Ground-state phase diagram of the Ising model on the hyperkagome lattice

The infinite hyperkagome lattice has sites (1,−1,−1), (2,0,−1), (−1,1,−1), (1,0,0), (0,1,0), (−1,2,0), (−1,−1,1), (0,0,1), (2,2,1), (0,−1,2), (2,1,2), (1,2,2), repeated with periods (4,0,0), (0,4,0) and (0,0,4), with metric R² = x² + y² + z². Each site has a spin σ = ±1, and H = Σ J σᵢσⱼ + Σ Y σᵢσⱼσₖσₗ, counting each pair once, with couplings labelled by symmetry class. Y acts on every image of the tetrahedron (1,0,0), (0,1,0), (−1,−1,1), (0,0,1) (2 per site).

class | R² | example | pairs per site
1 | 2 | (1,0,0) to (0,1,0) | 2
2 | 6 | (2,0,−1) to (0,1,0) | 2
2′ | 6 | (1,0,0) to (−1,−1,1) | 1

Bound the ground-state energy per site, E₀, for all real J₁, J₂, J₂′ and Y.

With spatial averages C = ⟨σᵢσⱼ⟩ and U = ⟨σᵢσⱼσₖσₗ⟩, the energy per site is E = 2J₁C₁ + 2J₂C₂ + J₂′C₂′ + 2YU. An inequality that holds in every state of a small cluster can be averaged over all the cluster's symmetry images. That makes it a linear constraint on these moments in any configuration, periodic or not. Below, a, b, c, … are the values on a cluster's sites, in order, and brackets give the classes of their pairs.

On the tetrahedron a (1,0,0), b (0,1,0), c (−1,−1,1), d (0,0,1) [ab, ad, bd, cd in class 1; bc in 2; ac in 2′; abcd in U], ⟨(1−a)(1−b)(1+c)(1+d) + (1+a)(1+b)(1−c)(1−d)⟩ = 2 − 2C₂ − 2C₂′ + 2U, so L₁ = 1 − C₂ − C₂′ + U ≥ 0.
On the sites of L₁, ⟨(1−a)(1+b)(1−c)(1−d) + (1+a)(1−b)(1+c)(1+d)⟩ = 2 − 2C₂ + 2C₂′ − 2U, so L₂ = 1 − C₂ + C₂′ − U ≥ 0.
On the sites of L₁, ⟨(1−a)(1+b)(1+c)(1+d) + (1+a)(1−b)(1−c)(1−d)⟩ = 2 + 2C₂ − 2C₂′ − 2U, so L₃ = 1 + C₂ − C₂′ − U ≥ 0.
On the sites of L₁, ⟨(1−a)(1+b)(1−c)(1+d) + (1+a)(1−b)(1+c)(1−d)⟩ = 2 − 4C₁ − 2C₂ + 2C₂′ + 2U, so L₄ = 1 − 2C₁ − C₂ + C₂′ + U ≥ 0.
On the sites of L₁, ⟨(1−a)(1+b)(1+c)(1−d) + (1+a)(1−b)(1−c)(1+d)⟩ = 2 − 4C₁ + 2C₂ − 2C₂′ + 2U, so L₅ = 1 − 2C₁ + C₂ − C₂′ + U ≥ 0.
On the sites of L₁, ⟨(1−a)(1−b)(1−c)(1+d) + (1+a)(1+b)(1+c)(1−d)⟩ = 2 − 4C₁ + 2C₂ + 2C₂′ − 2U, so L₆ = 1 − 2C₁ + C₂ + C₂′ − U ≥ 0.
On the sites of L₁, ⟨(1−a)(1−b)(1+c)(1−d) + (1+a)(1+b)(1−c)(1+d)⟩ = 2 + 4C₁ − 2C₂ − 2C₂′ − 2U, so L₇ = 1 + 2C₁ − C₂ − C₂′ − U ≥ 0.
On the sites of L₁, ⟨(1−a)(1−b)(1−c)(1−d) + (1+a)(1+b)(1+c)(1+d)⟩ = 2 + 8C₁ + 2C₂ + 2C₂′ + 2U, so L₈ = 1 + 4C₁ + C₂ + C₂′ + U ≥ 0.

These enclose a polytope with 8 vertices. As E is linear, its least value at a vertex bounds E₀ from below.

vertex | k with Lₖ = 0 | C₁ | C₂ | C₂′ | U | E
I | 1, 2, 3, 4, 5, 6, 7 | 1 | 1 | 1 | 1 | 2J₁ + 2J₂ + J₂′ + 2Y
II | 1, 4, 5, 8 | 0 | 0 | 0 | −1 | −2Y
III | 3, 5, 6, 8 | 0 | −1 | 0 | 0 | −2J₂
IV | 1, 2, 4, 7, 8 | −1/3 | 1 | −1/3 | −1/3 | (6J₂ − 2J₁ − J₂′ − 2Y)/3
V | 1, 3, 5, 7, 8 | −1/3 | −1/3 | 1 | −1/3 | (3J₂′ − 2J₁ − 2J₂ − 2Y)/3
VI | 2, 3, 6, 7, 8 | −1/3 | −1/3 | −1/3 | 1 | (6Y − 2J₁ − 2J₂ − J₂′)/3
VII | 2, 4, 6, 8 | 0 | 0 | −1 | 0 | −J₂′
VIII | 4, 5, 6, 8 | 1/5 | −3/5 | −3/5 | −3/5 | (2J₁ − 6J₂ − 3J₂′ − 6Y)/5

Periodic structures realize these:
I: σ = +1 everywhere.
II: σ = −1 only where x − y + z ≡ 3 mod 4 (12-site cell).
III: σ = −1 only at (0,0,1), (3,3,1), (2,1,2), (0,3,2), (2,0,3), (3,1,3), with periods (4,0,0), (0,4,0), (0,0,4) (12-site cell).
IV: σ = +1 only where 2x + y ≡ 2, 3 mod 4 (12-site cell).
V: σ = −1 only where 2x + z ≡ 2, 3 mod 4 (12-site cell).
VI: σ = −1 only where x ≡ 0 mod 2 (12-site cell).
VII: σ = −1 only at (2,0,−1), (−1,2,0), (0,0,1), (−2,2,1), (3,3,1), (0,−1,2), (−2,1,2), (1,2,2), (−1,1,3), (1,3,3), (1,0,4), (0,1,4), with periods (4,4,0), (4,0,4), (0,4,4) (24-site cell).

No structure was found for VIII, so the bounds do not meet everywhere. At J₁ = 0, J₂ = 1, J₂′ = 0, Y = 1, for example, VIII and II give −12/5 ≤ E₀ ≤ −2, a gap of 6.7% of the range of the realized vertices' energies, −2 to 4. A structure found away from the vertices narrows this gap. A realized vertex is a ground state wherever no adjacent vertex (in brackets) is lower, for example:
V: J₁ + J₂ + Y ≥ 0 (I), 2J₁ + 2J₂ ≥ 3J₂′ + 4Y (II), 2J₁ + 2Y ≥ 4J₂ + 3J₂′ (III), 2J₂ ≥ J₂′ (IV), 2Y ≥ J₂′ (VI).
VI: 2J₁ + 2J₂ + J₂′ ≥ 0 (I), 2J₁ + J₂′ ≥ 4J₂ + 6Y (III), J₂ ≥ Y (IV), J₂′ ≥ 2Y (V), J₁ + J₂ ≥ J₂′ + 3Y (VII).
VII: J₁ + J₂ + J₂′ + Y ≥ 0 (I), 3J₂ + J₂′ ≥ J₁ + Y (IV), J₂′ + 3Y ≥ J₁ + J₂ (VI), J₁ + J₂′ ≥ 3J₂ + 3Y (VIII).

The last table starts from the box in which each moment has its own range, and admits the Lₖ by cluster size. It counts the region's vertices and those that a structure realizes. The searches whose results were kept took 0.2 s, with candidate clusters and inequalities already listed.

inequalities | vertices | realized | relative volume
none | 16 | 1 | 23.8
up to 4 sites | 8 | 7 | 1.00